Cutting an 11-site piece of the triangular lattice into fragments: lower bounds in the attractive Hubbard model

The sites, with one orbital each, lie on a triangular grid:

   1
 2   3       4   5
   6   7   8   9
    10  11

The 18 nearest-neighbour bonds are 1–2–3, 4–5, 6–7–8–9, 10–11, 1–3, 2–6, 3–6, 3–7, 4–8, 4–9, 5–9, 6–10, 7–10, 7–11 and 8–11. The Hamiltonian is H = −t Σ hᵢⱼ + U Σ nᵢ↑nᵢ↓, where hᵢⱼ = Σσ (c†ᵢσ cⱼσ + h.c.) hops along a bond. Here t = 1 and U = −2, so energies are in units of t.

We bound E₀, the lowest energy of this finite lattice model with 10 electrons, using interacting pieces of at most six sites.

Bounds are rounded outwards (lower ones down, upper ones up). Gaps and percentages come from the printed numbers.

From above, the best determinant found gives −21.279 and a Lanczos vector of spin 0 over 213,444 determinants gives E₀ ≤ −21.813, with a hopping energy of −15.6. For a lower bound, put xᵢ = nᵢ − 1 and qᵢ = xᵢ²/2. Since Σxᵢ = −1, the on-site terms equal −2Σqᵢ + 1, and any multiple μ(Σxᵢ + 1) can be subtracted. If H is cut into pieces, E₀ is at least the sum of their lowest eigenvalues, each taken over all electron numbers N and spins S (Anderson's bound).

Start with the bonds. Each term is shared equally among those of the 18 pieces that contain it. Here μ = −1.8, which leaves a constant of 2.8. Like pieces share a row.

piece | how many | N, S | energy ≥
−h₁₂ − q₁ − (2/3)q₂ + 0.9x₁ + 0.6x₂ | 3 | 2, 0 | −2.493
−h₁₃ − q₁ − 0.5q₃ + 0.9x₁ + 0.45x₃ | 1 | 2, 0 | −2.480
−h₂₃ − (2/3)q₂ − 0.5q₃ + 0.6x₂ + 0.45x₃ | 6 | 2, 0 | −2.321
−h₃₆ − 0.5(q₃ + q₆) + 0.45(x₃ + x₆) | 1 | 2, 0 | −2.266
−h₃₇ − 0.5q₃ − 0.4q₇ + 0.45x₃ + 0.36x₇ | 3 | 2, 0 | −2.241
−h₄₉ − (2/3)(q₄ + q₉) + 0.6(x₄ + x₉) | 2 | 2, 0 | −2.361
−h₇,₁₀ − 0.4q₇ − (2/3)q₁₀ + 0.36x₇ + 0.6x₁₀ | 2 | 2, 0 | −2.303

So E₀ ≥ 2.8 − 3×2.493 − 2.480 − 6×2.321 − 2.266 − 3×2.241 − 2×2.361 − 2×2.303 = −39.402. The pieces' ground states disagree: ⟨q₃⟩ is 0.279 in {3, 7} but 0.311 in {1, 3} (the symmetry-averaged trial state has 0.322). Moving a little of a term to the piece where it contributes the higher energy raises the sum.

The next table tunes the shares, then adds a free-electron piece that spans the whole graph (its minimum is −Σ|one-electron levels|), and then lets overlapping pieces trade terms Sᵢ·Sⱼ, xᵢxⱼ and longer hops that cancel in the sum. Each entry has its own tuned μ. A piece that lies inside a larger one is dropped.

pieces | how many | sites in each | equal | tuned | free piece | trades | gap/hopping energy | seconds
bonds | 18 | 2 | −39.26 | −38.85 | −25.16 | −25.16 | 21% | 3.3
stars (a site and its neighbours) | 5 | 4–6 | −24.67 | −22.84 | −22.68 | −22.41 | 3.8% | 6.7
connected triples | 29 | 3 | −30.97 | −27.23 | −24.07 | −24.01 | 14% | 5.7
triangles | 8 | 3 | −28.00 | −27.46 | −24.07 | −24.06 | 14% | 1
connected sets of four | 47 | 4 | −30.43 | −23.70 | −23.15 | −23.05 | 7.9% | 43
fused triangles (joined in pairs where they share a bond) | 6 | 4 | −24.97 | −23.80 | −23.15 | −23.07 | 8.1% | 1.7

For the stars, the three steps remove 64%, 6% and 9% of the equal shares' gap.

Here is a whole certificate on the stars, with the shares from the column “free piece” rounded. Here μ = 0.3, which leaves a constant of 0.7. One piece is left with no terms. A piece's slack is its mean in the trial state less its bound.

piece | copies | N, S | energy ≥ | slack
−0.8h₁₂ − 0.75(h₁₃ + h₂₃) − 0.6h₂₆ − 0.45h₃₆ − 0.35h₃₇ − 0.1h₆₇ − 2(q₁ + q₂) − 2.15q₃ − 0.7q₆ + 0.1q₇ − 0.25(x₁ + x₂) − 0.35x₃ − 0.05x₆ + 0.05x₇ | 1 | 6, 0 | −5.675 | 0.171
−0.15h₃₆ − 0.25h₃₇ − 0.6(h₆₇ + h₆,₁₀) − 0.45h₇₈ − 0.7h₇,₁₀ − 0.75(h₇,₁₁ + h₁₀,₁₁) − 0.4h₈,₁₁ + 0.15q₃ − 1.3q₆ − 2.1q₇ − 0.75q₈ − 2(q₁₀ + q₁₁) + 0.1x₃ − 0.05x₆ − 0.25(x₇ + x₁₀) − 0.2x₁₁ | 1 | 4, 0 | −6.630 | 0.297
−0.75(h₄₅ + h₅₉) − 0.45(h₄₈ + h₈₉) − 0.85h₄₉ − 1.95(q₄ + q₉) − 2q₅ − 0.1q₈ − 0.15(x₄ + x₉) − 0.2x₅ + 0.05x₈ | 1 | 4, 0 | −5.221 | 0.092
−0.15(h₄₈ + h₇₈ + h₈₉ + h₈,₁₁) − 0.05(q₄ + q₉) − 1.15q₈ − 0.05x₈ | 1 | tie, 2 to 4 electrons | −1.000 | 0.121
−0.2h₁₂ − 0.25(h₁₃ + h₂₃ + h₄₅ + h₅₉ + h₇,₁₁ + h₁₀,₁₁) − 0.4(h₂₆ + h₃₆ + h₃₇ + h₄₈ + h₆,₁₀ + h₇₈ + h₈₉) − 0.15h₄₉ − 0.3(h₆₇ + h₇,₁₀) − 0.45h₈,₁₁ − 0.05(x₁ + x₂ + x₃ + x₁₀) − 0.15(x₄ + x₉) − 0.1(x₅ + x₇ + x₁₁) − 0.2x₆ − 0.3x₈ | 1 | free | −4.900 | 0.232

So E₀ ≥ 0.7 − 5.675 − 6.630 − 5.221 − 1.000 − 4.900 = −22.726. The slacks add up to 0.913, which is this certificate's gap, and 33% of that lies in the piece on {3, 6, 7, 8, 10, 11}. The best entry in the table of all the cuts gives −22.41 ≤ E₀ ≤ −21.813.